A spin-6 Bose gas with collision energies 0, 3, 2, 4, 1, 0, 4: bounds for all particle numbers

N bosons of spin f = 6 share one spatial mode, so each has 13 states. With n_F the number of pairs of total spin F = 0, 2, 4, 6, 8, 10, 12,
H = 3 n₂ + 2 n₄ + 4 n₆ + n₈ + 4 n₁₂.
Bound the ground-state energy E_N for every N, and the energy per pair e = lim 2E_N/N².

Bounds are rounded outwards (lower ones down, upper ones up), and the certificate's constant and x_F terms down. Gaps and percentages come from the printed numbers, and pair fractions are rounded to sum to 1.

The energy per pair is linear in the fractions x_F of pairs with each F, and any condensate bounds it from above. In one Zeeman state the x_F are squared Clebsch–Gordan coefficients, and the energies are about 4 for |6⟩, 2.087 for |5⟩, 1.978 for |4⟩, 2.659 for |3⟩, 2.449 for |2⟩, 2.556 for |1⟩ and 2.343 for |0⟩. The lowest has x = (0, 0, 0, 0, 45/133, 110/437, 66/161). Among all superpositions of two Zeeman states, the following have the two lowest interior minima. The state √p |4⟩ + √(1 − p) |−4⟩ has at most (6051/3059) p² + (6051/3059) (1 − p)² + 2.03792 p(1 − p), which is at most 1.4986 at p = 1/2. The state √p |5⟩ + √(1 − p) |−2⟩ has at most (48/23) p² + 2.44890 (1 − p)² + 2.46231 p(1 − p), which is at most 1.7338 at p = 0.587. Varying all 13 amplitudes gives e ≤ 1.4810, with x ≈ (0.077, 0, 0.136, 0.002, 0.383, 0.198, 0.204).

For k = 1, …, 12, the rank-k multipole's square, N + 2 Σ R_k(F) n_F with the 6j symbol R_k(F) = 13{6 6 F; 6 6 k}, isn't negative. So G_k = Σ R_k(F) x_F ≥ −1/(N − 1), which tends to 0. Minimizing over the x_F under such conditions bounds e from below. Start from e ≥ 0 at x₀ = 1, and each time impose the violated one that gains most. Only the closest runners-up are named, and bounds come from the unrounded minima.
1. G₃ = (−308 x₀ − 184 x₂ + 19 x₄ + 140 x₆ + 58 x₈ − 132 x₁₀ + 121 x₁₂)/308 is −1 there. Imposing G₃ ≥ 0 gives e ≥ 0.6947, at x₈ = 66/95 and x₁₀ = 29/95. In its place, G₁ (which was −1.0) would give no gain, G₅ (which was −1.0) would give no gain and G₇ (which was −1.0) would give no gain.
2. G₂ = (770 x₀ + 609 x₂ + 280 x₄ − 105 x₆ − 370 x₈ − 275 x₁₀ + 484 x₁₂)/770 is −31/70 there. Imposing G₂ ≥ 0 gives e ≥ 1.2379, at x₀ ≈ 0.120, x₄ ≈ 0.358 and x₈ ≈ 0.522. In its place, G₆ (which was −0.11) would give 0.9609, G₅ (which was −0.021) would give 0.7448 and G₁ (which was −0.0048) would give 0.7057.
3. G₁ = (−42 x₀ − 39 x₂ − 32 x₄ − 21 x₆ − 6 x₈ + 13 x₁₀ + 36 x₁₂)/42 is −0.47 there. Imposing G₁ ≥ 0 gives e ≥ 1.4337, at x₀ = 23/156, x₈ = 121/228, x₁₀ = 42/437 and x₁₂ = 135/598. In its place, G₆ (which was −0.15) would give 1.3771.
4. G₅ = (−5236 x₀ − 578 x₂ + 2320 x₄ − 903 x₆ − 930 x₈ + 1749 x₁₀ + 484 x₁₂)/5236 is −0.189 there. Imposing G₅ ≥ 0 gives e ≥ 1.4766, at x₀ ≈ 0.077, x₄ ≈ 0.137, x₈ ≈ 0.385, x₁₀ ≈ 0.197 and x₁₂ ≈ 0.204. In its place, G₇ (which was −0.078) would give 1.4766.
All 12 now hold. As Σ x_F = 1,
3 x₂ + 2 x₄ + 4 x₆ + x₈ + 4 x₁₂ ≥ 1.47664 + 2.5146 G₃ + 1.7494 G₂ + 0.48396 G₁ + 0.22753 G₅ + 2.11648 x₂ + 1.90013 x₆,
so for every N, 1.47664 N(N − 1) − 4.97549 N ≤ 2E_N ≤ 1.4810 N(N − 1). This certificate is rounded.

Unrounded, the best condensate has, for k ≤ 8, G₁ ≈ 0, G₂ ≈ 0, G₃ ≈ 0, G₄ ≈ 0.20, G₅ ≈ 0, G₆ ≈ 0.0023, G₇ ≈ 0, G₈ ≈ 0.29. With its energy rounded up to 1.4810, the excess of 0.00436 over 1.47664 comes from the certificate's terms (multiplier times value in the unrounded state), led by 1.90013·0.00225 for x₆ (98%). The other 2% is rounding.

Any q of the bosons have at least the q-particle ground energy, so that energy per pair also bounds e. It can be taken for the plain H, or after subtracting the best multiples of the G_k.
q | levels | e ≥, plain | e ≥, with G_k | gap | time
2 | 7 | 0.0000 | 1.4766 | 0.60% | 1 ms
3 | 25 | 0.6037 | 1.4766 | 0.60% | 0.2 s
4 | 86 | 0.8162 | 1.4767 | 0.58% | 0.7 s
6 | 676 | 1.0436 | 1.4784 | 0.35% | 5 s
Gaps are shares of 202/91 − 1.4810, the gain over the mean pair energy. So 1.4784 ≤ e ≤ 1.4810, with the lower bound from the row q = 6, whose own certificate isn't printed. With the energy capped at that upper bound, the linear program proves that the optimal condensate has 0.072 ≤ x₀ and a spin per boson, √(42 G₁), of at most 0.58.

At finite N, the bounds on E_N are:
N | ≥ (same certificate) | ≥ (linear program at this N) | ≤ (diagonalization) | ≤ (condensate)
4 | −1.1 | 1.1 | 4.9 | 8.9
5 | 2.3 | 3.9 | 10.4 | 14.9
6 | 7.2 | 7.8 | 15.7 | 22.3
8 | 21.4 | 21.4 | 33.2 | 41.5
9 | 30.7 | 30.7 | 45.0 | 53.4